Quantum Max Cut on a polyhedron of 4 triangles and 8 quadrilaterals

On 12 qubits, hᵢⱼ = (1 − SWAPᵢⱼ)/2 projects on a singlet. Bound the top eigenvalue λ of Σ hᵢⱼ over the 22 edges 1–2, 1–4, 1–8, 2–3, 2–4, 2–7, 3–4, 3–6, 4–5, 5–6, 5–8, 5–10, 6–7, 6–11, 7–8, 7–12, 8–9, 9–10, 9–11, 9–12, 10–11, 11–12.

Bounds are rounded outwards (lower ones down, upper ones up). Percentages come from the printed bounds, and the share of λ that the matching achieves is rounded down.

Any state's score bounds λ from below. A maximum cut, {1,3,5,7,9,11} | {2,4,6,8,10,12}, misses 2–4, 9–11, and scores 20/2 as a product state. Singlets on the matching 1–4, 2–3, 5–10, 6–11, 7–12, 8–9 leave 1/4 on the other edges, and score 6 + 16/4 = 10.

From above, a star of d edges has Σh ≤ (d+1)/2, so the positive parts of 2⟨h⟩ − 1 form a fractional matching. Its dual, yᵢ + yⱼ ≥ 1 with y = 1/2 on every vertex, gives λ ≤ (22 + 6)/2 = 14.

Squares of Hermitian operators are nonnegative, and expand by h² = h and {hᵢⱼ, hᵢₖ} = (hᵢⱼ + hᵢₖ − hⱼₖ)/2. Images are under the 8 symmetries generated by (2 4)(5 7)(10 12), (1 3)(6 8)(9 11) and (1 10 3 12)(2 9 4 11)(5 6 7 8).
  (9 − 5(h₁,₂ + h₁,₄) − 4h₁,₈)² = 81 − 42.5(h₁,₂ + h₁,₄) − 36h₁,₈ − 12.5h₂,₄ − 10(h₂,₈ + h₄,₈), weight 10, 4 images
  (8 − 4(h₁,₂ + h₂,₃) − 3(h₂,₄ + h₂,₇))² = 64 − 28(h₁,₂ + h₂,₃) − 22.5(h₂,₄ + h₂,₇) − 8h₁,₃ − 6(h₁,₄ + h₁,₇ + h₃,₄ + h₃,₇) − 4.5h₄,₇, weight 16, 4 images
  (9 − 4(h₁,₈ + h₈,₉) − 3(h₅,₈ + h₇,₈))² = 81 − 36(h₁,₈ + h₈,₉) − 28.5(h₅,₈ + h₇,₈) − 6(h₁,₅ + h₁,₇ + h₅,₉ + h₇,₉) − 8h₁,₉ − 4.5h₅,₇, weight 17, 4 images
The weighted sum is ≥ 0, with constant 4×10×81 + 4×16×64 + 4×17×81 = 12844. Dropping non-edges, each coefficient of −h should reach 970:
  8 edges like 1–2: 10×42.5 + 16×28 + 16×6 = 969, short by 1 each
  1–8, 3–6, 5–10, 7–12: 10×36 + 17×36 = 972
  2–4, 9–11: 2×10×12.5 + 2×16×22.5 = 970
  2–7, 4–5, 6–11, 8–9: 16×22.5 + 17×36 = 972
  5–6, 5–8, 6–7, 7–8: 2×17×28.5 = 969, short by 1 each
Since h ≤ 1, λ ≤ (12844 + 12)/970 < 13.2537.

Diagonalization certifies 12.58308 ≤ λ ≤ 12.58309. Measured from the lower end, the stars are 11% off and these squares 5.3%. At level k of a hierarchy, a semidefinite program finds the best sum of squares of degree-k polynomials in Paulis or swaps:
  Pauli level 1 (15 moments): λ ≤ 19.0001, 51% off
  swap level 1 (243 moments): λ ≤ 12.7305, 1.2% off
  Pauli level 2 (243 moments, 0.2 s): λ ≤ 12.6551, 0.57% off
  swap level 1 plus products of two edges (1286 moments, 5 s): λ ≤ 12.58309, <0.001% off

Uncertified ⟨h⟩ at swap level 1 (in brackets, the top eigenstate), for one edge of each symmetry class: 0.65 (0.66) on 1–2, 0.63 (0.60) on 1–8, 0.08 (0.04) on 2–4, 0.63 (0.62) on 2–7, 0.58 (0.59) on 5–6.

Total spin 6 scores 0. For each lower total spin S, the top eigenvalue, and its bound from swap level 1 with ⟨hS²⟩ = S(S+1)⟨h⟩ imposed:
  S = 5, irrep [11,1], dimension 12 − 1 = 11: 3.5; bound 3.508
  S = 4, irrep [10,2], dimension 66 − 12 = 54: 6.455; bound 6.695
  S = 3, irrep [9,3], dimension 220 − 66 = 154: 8.858; bound 9.181
  S = 2, irrep [8,4], dimension 495 − 220 = 275: 10.694; bound 10.963
  S = 1, irrep [7,5], dimension 792 − 495 = 297: 11.924; bound 12.144
  S = 0, irrep [6,6], dimension 924 − 792 = 132: 12.583; bound 12.731
Only S = 0 has a bound reaching λ.

By the printed squares alone, the matching achieves 10/13.2537 ≥ 75.4% of λ.